A particle on a graph of six sites and ten bonds with two leads

A particle hops with amplitude −1 along the bonds 1–2, 1–3, 2–4, 2–5, 3–4, 3–5, 3–6, 4–5, 4–6, 5–6, and along semi-infinite chains: one at site 4 and one at site 5. The graph's sites have energies ε, and the chains' sites 0. Is the bottom of the spectrum, E₀, a bound state below the band edge −2?
  (a) ε = (0, 0, 0, 0, 0, 0)
  (b) ε = (2, 0, 1, 2, 2, 2)
  (c) ε = (2, 1, 0, 1, 0, 0)
  (d) ε = (3, 1, 1, 2, 3, 3)

Bounds are rounded outwards (lower ones down, upper ones up). Percentages come from the rounded numbers as printed.

(a) No hopping is positive, so for any positive ψ, H minus the ratios Hψ/ψ is a sum of squares. The least ratio is therefore a lower bound, even if ψ is not normalizable. Let ψ change by a factor x with each step out along a chain, where the ratio is then −x − 1/x. With x = 3/10 and ψ = (13, 20, 27, 30, 30, 24), Hψ on the graph is
  −20 − 27 = −47, −13 − 30 − 30 = −73, −13 − 30 − 30 − 24 = −97, −20 − 27 − 30 − 24 − 9 = −110, −20 − 27 − 30 − 24 − 9 = −110, −27 − 30 − 30 = −87
The least ratio is −11/3 there and −109/30 outside, so E₀ ≥ −11/3 ≥ −3.6667.

For an upper bound, take x = 1/3 and ψ = (4, 6, 8, 9, 9, 7). A chain at site i has the amplitudes ψᵢx, ψᵢx², …, which add ψᵢ²x²/(1 − x²) to the squared norm and −2ψᵢ²x/(1 − x²) to the energy. Over the chains Σψᵢ² = 162, so ⟨H⟩ = [−2(24 + 32 + 54 + 54 + 72 + 72 + 56 + 81 + 63 + 63) − 162·(3/4)]/[327 + 162·(1/8)] = −5054/1389 ≤ −3.6385. As that is below −2, the particle binds.

Hence −3.6667 ≤ E₀ ≤ −3.6385, a gap of 1.7% of the trial state's binding energy (3.6385 − 2 = 1.6385). Numerically (uncertified) E₀ ≈ −3.6411, so the lower bound has 91% of the slack.

(b) With x = 4/7 and ψ = (13, 29, 26, 27, 27, 19), Hψ is
  26 − 29 − 26 = −29, −13 − 27 − 27 = −67, 26 − 13 − 27 − 27 − 19 = −60, 54 − 29 − 26 − 27 − 19 − 108/7 = −437/7, 54 − 29 − 26 − 27 − 19 − 108/7 = −437/7, 38 − 26 − 27 − 27 = −42
The least ratio is −437/189 there and −65/28 outside, so E₀ ≥ −65/28 ≥ −2.3215.

For an upper bound, take x = 3/5 and ψ = (4, 9, 8, 8, 8, 6). Over the chains Σψᵢ² = 128, so ⟨H⟩ = [−2(36 + 32 + 72 + 72 + 64 + 64 + 48 + 64 + 48 + 48) + 32 + 64 + 128 + 128 + 72 − 128·(15/8)]/[325 + 128·(9/16)] = −912/397 ≤ −2.2972. As that is below −2, the particle binds.

Hence −2.3215 ≤ E₀ ≤ −2.2972, a gap of 8.2% of the trial state's binding energy (2.2972 − 2 = 0.2972). Numerically E₀ ≈ −2.3010, so the lower bound has 84% of the slack.

(c) With x = 1/3 and ψ = (4, 8, 13, 12, 15, 12), Hψ is
  8 − 8 − 13 = −13, 8 − 4 − 12 − 15 = −23, −4 − 12 − 15 − 12 = −43, 12 − 8 − 13 − 15 − 12 − 4 = −40, −8 − 13 − 12 − 12 − 5 = −50, −13 − 12 − 15 = −40
The least ratio is −10/3 there and −10/3 outside, so E₀ ≥ −10/3 ≥ −3.3334.

For an upper bound, take x = 1/3 and ψ = (2, 4, 8, 7, 9, 7). Over the chains Σψᵢ² = 130, so ⟨H⟩ = [−2(8 + 16 + 28 + 36 + 56 + 72 + 56 + 63 + 49 + 63) + 8 + 16 + 49 − 130·(3/4)]/[263 + 130·(1/8)] = −3674/1117 ≤ −3.2891. As that is below −2, the particle binds.

Hence −3.3334 ≤ E₀ ≤ −3.2891, a gap of 3.4% of the trial state's binding energy (3.2891 − 2 = 1.2891). Numerically E₀ ≈ −3.2936, so the lower bound has 90% of the slack.

(d) With x = 1 and ψ = (4, 8, 10, 11, 9, 6), Hψ is
  12 − 8 − 10 = −6, 8 − 4 − 11 − 9 = −16, 10 − 4 − 11 − 9 − 6 = −20, 22 − 8 − 10 − 9 − 6 − 11 = −22, 27 − 8 − 10 − 11 − 6 − 9 = −17, 18 − 10 − 11 − 9 = −12
The least ratio is −2 there and −2 outside, so E₀ ≥ −2. So nothing binds below the band. Long waves on a chain approach −2, so E₀ = −2.